Driven Jaynes–Cummings model: third level of a sector

A doublet (σz = ±1, σ₊ = σ₋† = |↑⟩⟨↓|) couples to an untruncated oscillator a. In units of a's quantum,
H = a†a + 0.25σz + 1.5(aσ₊ + a†σ₋) + 1.5(σ₊ + σ₋).
Enclose the third-lowest eigenvalue E among the states that H connects to |0,↓⟩ (no quanta).

Bounds are rounded outwards (lower ones down, upper ones up). Gaps come from the printed numbers.

aσ₊ annihilates |0,↓⟩, and σ₊ and a†σ₋ alternately generate |0,↓⟩, |0,↑⟩, |1,↓⟩, |1,↑⟩, |2,↓⟩, …. In this chain d(n) = ⟨n|H|n⟩ and β(n) = ⟨n−1|H|n⟩², counting sites from 0.
|j,↓⟩: d(2j) = j − 0.25, β(2j) = 2.25j.
|j,↑⟩: d(2j+1) = j + 0.25, β(2j+1) = 2.25.
Thus d = −0.25, 0.25, 0.75, 1.25, 1.75, 2.25, 2.75, 3.25, … and β = 0, 2.25, 2.25, 2.25, 4.5, 2.25, 6.75, 2.25, ….

For any weight q > 0, a link can lower the energy by at most qψ(n)² + (β/q)ψ(n−1)², by a completed square. So H ≥ diag R, with R(n) = d(n) − q(n) − β(n+1)/q(n+1) and q(0) = 0. For the tail, q(2j) = 0.625j and q(2j+1) = 1.25 give
R(2j) = j − 0.25 − 0.625j − 1.8 = 0.375j − 2.05,
R(2j+1) = j + 0.25 − 1.25 − 3.6 = j − 4.6.
Beyond site 14, R(n) ≥ R(16) = 0.95 ≥ x = −0.689, so there the pivots of H − x, eliminated inwards by p(n) = d(n) − x − β(n+1)/p(n+1), are at least q(n). From q(15) = 1.25, rounding down:
p(14): 7.439 − 2.25/1.25 → 5.639
p(13): 6.939 − 15.75/5.639 → 4.145
p(12): 6.439 − 2.25/4.145 → 5.896
p(11): 5.939 − 13.5/5.896 → 3.649
p(10): 5.439 − 2.25/3.649 → 4.822
p(9): 4.939 − 11.25/4.822 → 2.605
p(8): 4.439 − 2.25/2.605 → 3.575
p(7): 3.939 − 9/3.575 → 1.421
p(6): 3.439 − 2.25/1.421 → 1.855
p(5): 2.939 − 6.75/1.855 → −0.7
p(4): 2.439 + 2.25/0.7 → 5.653
p(3): 1.939 − 4.5/5.653 → 1.142
p(2): 1.439 − 2.25/1.142 → −0.532
p(1): 0.939 + 2.25/0.532 → 5.168
p(0): 0.439 − 2.25/5.168 → 0.003
With two negative pivots, Sylvester's law of inertia allows at most two levels below x, so E ≥ −0.689.

Cutting the chain after site 14 can only raise each level (Ritz). At x = −0.687, rounding up:
p(14): 7.437 → 7.437
p(13): 6.937 − 15.75/7.437 → 4.82
p(12): 6.437 − 2.25/4.82 → 5.971
p(11): 5.937 − 13.5/5.971 → 3.677
p(10): 5.437 − 2.25/3.677 → 4.826
p(9): 4.937 − 11.25/4.826 → 2.606
p(8): 4.437 − 2.25/2.606 → 3.574
p(7): 3.937 − 9/3.574 → 1.419
p(6): 3.437 − 2.25/1.419 → 1.852
p(5): 2.937 − 6.75/1.852 → −0.707
p(4): 2.437 + 2.25/0.707 → 5.62
p(3): 1.937 − 4.5/5.62 → 1.137
p(2): 1.437 − 2.25/1.137 → −0.541
p(1): 0.937 + 2.25/0.541 → 5.096
p(0): 0.437 − 2.25/5.096 → −0.004
Three are negative, so E < −0.687.

Likewise, with more digits and enough sites to converge, for levels 1 to 4:
level | uncoupled | lower | upper
1 | −0.25 | −2.1741 | −2.1740
2 | 0.25 | −1.4246 | −1.4245
3 | 0.75 | −0.6880 | −0.6879
4 | 1.25 | 0.0200 | 0.0201
Levels 3 and 4 stay at least 0.707 apart.

Levels 2 to 4 have the mean spacing D ≈ 0.722. Each row is a separate certificate, whose pivots keep more digits than the worked ones.
last site kept | lower (pivots) | upper (chain cut there) | gap/D | time
2 | −3.60 (tail) | 2.43 | 8.4 | 3 ms
4 | −2.60 (tail) | 0.57 | 4.4 | 3 ms
7 | −1.02 | −0.41 | 0.84 | 3 ms
10 | −0.737 | −0.677 | 0.083 | 3 ms
14 | −0.68809 | −0.68797 | 1.7e-4 | 3 ms
18 | −0.687993461 | −0.687993438 | 3.2e-8 | 3 ms
(tail): set by the least R further out.

The uncertified eigenvector's largest weights are 19% on |3,↑⟩, 17% on |3,↓⟩ and 13% on |1,↑⟩, with ⟨a†a⟩ ≈ 2.33 and ⟨σz⟩ ≈ −0.070.